A moment hierarchy for Fe₈ as a sulfide-bridged trigonal prism with both ends capped

Sites 1, 2, 5, 8 are Fe²⁺ (s = 2); sites 3, 4, 6, 7 are Fe³⁺ (s = 5/2). H = Σ J Sᵢ·Sⱼ over 15 bonds (model values, cm⁻¹):
J = 300 on 3–4, 6–7
J = 200 on 1–3, 1–4, 2–3, 2–4, 5–6, 5–7, 6–8, 7–8
J = 150 on 3–6, 4–7
J = 100 on 1–2, 5–8
J = 50 on 2–5
It has 810,000 states and 4 site symmetries. Enclose its ground-state energy E₀.

Bounds, including those in the coupled state's steps, are rounded outwards (lower ones down, upper ones up). Gaps and percentages come from the printed bounds.

Luttinger–Tisza. As a matrix, J + diag(μ) ⪰ 0 for μ = 167 on {1,8}, 217 on {2,5} and 450 on {3,4,6,7}. Then H + ½Σ μSᵢ² is a sum of squares, and E₀ ≥ −½Σ μ s(s+1) = −½(2×167×6 + 2×217×6 + 4×450×8.75) ≥ −10179.0. With s² instead, unentangled states have ⟨H⟩ ≥ −7161.0.

Or split H into solvable pieces and their symmetry images, and add up the minima. S(A) sums the spins on the sites A:
  50 S(1,2,3,4)² ≥ 0; likewise S(5,6,7,8)²
  50 S(1,3,4)² ≥ 0; likewise S(6,7,8)²
  50 S(2,3,4)² ≥ 0; likewise S(5,6,7)²
  50 S₂·S₅ ≥ −50×2×(2 + 1) = −300
  150 S₃·S₆ ≥ −150×(5/2)×(5/2 + 1) = −1312.5; likewise S₄·S₇
Pairs in several pieces get their full J: 2×100 = 200 on 1–3, 2–3; 3×100 = 300 on 3–4 (and pairs equivalent by symmetry). Subtract the squares' s(s+1) terms, 400×6 + 600×8.75 = 7650. So E₀ ≥ −300 − 2×1312.5 − 7650 = −10575.

From above, couple spins of sizes a and b to c (a ⊗ b → c), step by step. In a coupled state Sᵢ acts as gᵢS(A) (projection theorem), with g = 1 at first. Joining A to B adds the energy K times the product S(A)·S(B), where K = Σ J gᵢgⱼ over the bonds between them:
  Align S(3,8) to 9/2: g = 4/9 for s = 2 and 5/9 for s = 5/2.
  Align S(4,5) to 9/2: g = 4/9 for s = 2 and 5/9 for s = 5/2.
  S₁ with S(3,8), 2 ⊗ 9/2 → 5/2: product (8.75 − 6 − 24.75)/2 = −11, K = 200×(5/9) = 1000/9, energy −11000/9; g scales by (6 − 11)/8.75 = −4/7 and 11/7.
  S(1,3,8) with S₇, 5/2 ⊗ 5/2 → 5: product (30 − 8.75 − 8.75)/2 = 6.25, K = 200×(44/63) = 8800/63, energy 55000/63; g scales by 1/2 and 1/2.
  S(1,3,7,8) with S₆, 5 ⊗ 5/2 → 5/2: product (8.75 − 30 − 8.75)/2 = −15, K = 150×(55/126) + 300×(1/2) + 200×(22/63) = 17975/63, energy −89875/21; g scales by (30 − 15)/8.75 = 12/7 and −5/7.
  S₂ with S(4,5), 2 ⊗ 9/2 → 5/2: product (8.75 − 6 − 24.75)/2 = −11, K = 200×(5/9) + 50×(4/9) = 400/3, energy −4400/3; g scales by (6 − 11)/8.75 = −4/7 and 11/7.
  S(1,3,6,7,8) with S(2,4,5), 5/2 ⊗ 5/2 → 0: product (0 − 8.75 − 8.75)/2 = −8.75, K > 226.94, energy < −1985.7.
So E₀ ≤ −11000/9 + 55000/63 − 89875/21 − 4400/3 − 1985.7 < −8081.3, with S = 0.

Matrix-product states of spin 0 keeping 10, 30, 100 and 110 multiplets (2 s) certify E₀ ≤ −8623.9, −8660.8, −8662.6 and −8662.6. From below, minimize ⟨H⟩ over moments that obey ⟨O†O⟩ ≥ 0 for O in a growing span of operators, and two commutator conditions that any ground state meets. Quadratics are Sᵢ·Sⱼ, Sᵢ×Sⱼ and the symmetric traceless tensors SᵢᵃSⱼᵇ (also with i = j). Gaps are relative to the best trial energy, −8662.6:
  the identity and the 8 spins, which is Luttinger–Tisza with the best μ (11 moments, <0.1 s): E₀ ≥ −10175.1, gap 17%
  + quadratics on the 15 bonds (107 moments, 0.1 s): E₀ ≥ −8877.3, gap 2.5%
  + quadratics on 27 pairs within distance 2 (135 moments, 0.3 s): E₀ ≥ −8852.3, gap 2.2%
  + quadratics on all 28 pairs (135 moments, 0.3 s): E₀ ≥ −8852.2, gap 2.2%
  + ⟨[H, Sᵢ·Sⱼ×Sₖ]⟩ = 0 (135 moments, 0.2 s): E₀ ≥ −8847.3, gap 2.1%
  + ⟨[O†, [H, O]]⟩ ≥ 0 (135 moments, 0.7 s): E₀ ≥ −8781.3, gap 1.4%
  + Sᵢ(Sⱼ·Sₖ) and Sᵢ·Sⱼ×Sₖ on connected sites (796 moments, 3 s): E₀ ≥ −8665.6, gap 0.035%
So −1083.20 ≤ E₀/8 ≤ −1082.82. Entanglement gains at least −7161 + 8662.6 = 1501.6 cm⁻¹, and the enclosure's width, 3, is 0.20% of that.

The quadratics gain 1322.9 in reaching −8852.2. That bound falls to −8957.6 (8% of the gain lost) without Sᵢ·Sⱼ, falls to −9932.2 (82% of the gain lost) without Sᵢ×Sⱼ and falls to −8866.4 (1% of the gain lost) without the tensors.

Uncertified mean ⟨Sᵢ·Sⱼ⟩ in the last relaxation (trial state in brackets), for 18 of the 28 pairs:
  distance 1: 3.88 (3.89) on 2 pairs like 1–2, −3.33 (−3.33) on 4 pairs like 1–3, −3.23 (−3.24) on 4 pairs like 2–3, −4.71 (−4.71) on 2–5, −3.24 (−3.22) on 2 pairs like 3–4, −6.70 (−6.72) on 2 pairs like 3–6
  distance 2: −3.92 (−3.95) on 2 pairs like 1–5
  distance 3: −4.47 (−4.47) on 1–8
The pieces' gap of 22% arises as the trial state's unrounded correlations give 50 S(1,2,3,4)² ≈ 228 against 0, 50 S(1,3,4)² ≈ 186 against 0, 50 S(2,3,4)² ≈ 205 against 0, 50 S₂·S₅ ≈ −235 against −300 and 150 S₃·S₆ ≈ −1008 against −1312.5.

With ⟨H⟩ at most the trial energy, quadratics and commutators certify that in any ground state ⟨Sᵢ·Sⱼ⟩, averaged over the 2 pairs like 1–2, is in [1.06, 4], out of [−6, 4]. Likewise S(S+1) ≤ 4.5, so the total spin is at most 1.